Bounds on the magnetization curve of the spin-1/2 Heisenberg antiferromagnet on the J₁–J₂ body-centred cubic lattice, J = (1, 1)

Spins 1/2 sit on the infinite J₁–J₂ body-centred cubic lattice. Its 3D cell has one site (A), and A(1,0,0) is A shifted by (1,0,0) cells. Each cell's seven bonds form two symmetry classes:
class 1, J₁ = 1: A–A(1,0,0), A–A(0,1,0), A–A(0,0,1), A–A(1,1,1) (first neighbours, making a connected net)
class 2, J₂ = 1: A–A(1,1,0), A–A(1,0,1), A–A(0,1,1) (second neighbours, making separate nets)
H = Σ J Sᵢ·Sⱼ − h Σ Sᶻᵢ counts each bond once, with ħ = 1. Bound the ground-state energy per site e at every h ≥ 0, and the field h* at which all spins become polarized.

Decimal bounds and ranges are rounded outwards (lower ends down, upper ends up). Gaps come from the rounded bounds.

Let c₁, c₂ be the mean of ⟨S·S⟩ over each class, and m that of ⟨Sᶻ⟩. Then e = 4c₁ + 3c₂ − hm. A piece with total spin T has Tᶻ ≤ T, so any rising line under its levels, plotted against T, is an operator inequality in Tᶻ. Averaged over the piece's symmetry copies, it holds for these means in any state. S₁, S₂, … are a piece's spins as listed, and a sum of spins shares its letter with its quantum number.

The bond A–A(1,0,0) has levels −3/4, 1/4 at T = 0, 1, so c₁ ≥ max[−3/4, 2m − 3/4].
The bond A–A(1,1,0) likewise gives c₂ ≥ max[−3/4, 2m − 3/4].
(a) On the complete multipartite graph of 1 + 1 + 2 + 2 sites {A, A(1,1,0), A(1,0,0), A(0,1,0), A(0,0,−1), A(1,1,1)}, K = S₃+S₄, L = S₅+S₆ and T = S₁+S₂+K+L give S₁·S₂ + S₁·K + S₁·L + S₂·K + S₂·L + K·L = (1/2)T(T+1) − (1/2)L(L+1) − (1/2)K(K+1) − 3/4. Its lowest level for each T is −11/4, −7/4, 1/4, 13/4 at T = 0, 1, 2, 3, and Tᶻ averages to 6m. So
  8c₁ + 5c₂ ≥ max[−11/4, 6m − 11/4, 12m − 15/4, 18m − 23/4].

Minimizing e under these, with c₁ ≤ 1/4, c₂ ≤ 1/4 and |m| ≤ 1/2, gives a broken line:
h | optimal c₁, c₂ | optimal m | e ≥
0 to 4 | 1/8, −3/4 | 0 | −7/4
4 to 7 | 1/24, −5/12 | 1/6 | −13/12 − (1/6)h
7 to 10 | 1/12, −1/12 | 1/3 | 1/12 − (1/3)h
above 10 | 1/4, 1/4 | 1/2 | 7/4 − (1/2)h
As e is concave in h, and its slope is at least −1/2, only the corners need proof, each by a positive combination of the inequalities:
  h = 0: e = (1/2)c₂ + (1/2)(8c₁ + 5c₂) ≥ −3/8 − 11/8 = −7/4
  h = 4: e = (1/2)(c₂ − 2m) + (1/2)(8c₁ + 5c₂ − 6m) ≥ −3/8 − 11/8 = −7/4
  h = 7: e = (1/2)(c₂ − 2m) + (1/2)(8c₁ + 5c₂ − 12m) ≥ −3/8 − 15/8 = −9/4
  h = 10: e = (1/2)(c₂ − 2m) + (1/2)(8c₁ + 5c₂ − 18m) ≥ −3/8 − 23/8 = −13/4

Trial states give upper bounds. In the cone state the spins have an azimuth advancing by 90°, 90° and 90° per cell along the axes, and one polar angle θ. So e ≤ −(3/4) sin²θ + (7/4) cos²θ − (1/2)h cos θ, which is least at cos θ = (1/10)h, up to 1.
State 1 has all spins up: c₁ = 1/4, c₂ = 1/4 and m = 1/2, so e ≤ 7/4 − (1/2)h.

The pieces are added one at a time below. Gaps are relative to 0.750, the size of the trial energy at h = 0. The last column is what the inequalities allow once e is at most the trial energy, before that is rounded.
h | e ≥ from bonds | with (a) | e ≤ | gap | m over its saturated value
0 | −5.250 | −1.750 | −0.750 (cone) | 133% | ≤ 0.43
2 | −5.250 | −1.750 | −0.850 (cone) | 120% | ≤ 0.56
4 | −5.250 | −1.750 | −1.150 (cone) | 80% | ≤ 0.70
6 | −5.250 | −2.084 | −1.650 (cone) | 58% | ≤ 0.80
8 | −5.250 | −2.584 | −2.350 (cone) | 31% | 0.30 to 0.90

Above h = 10 the lower bound equals the polarized state's energy, so h* ≤ 10. The cone is lower than that state up to h = 10. So h* = 10 exactly.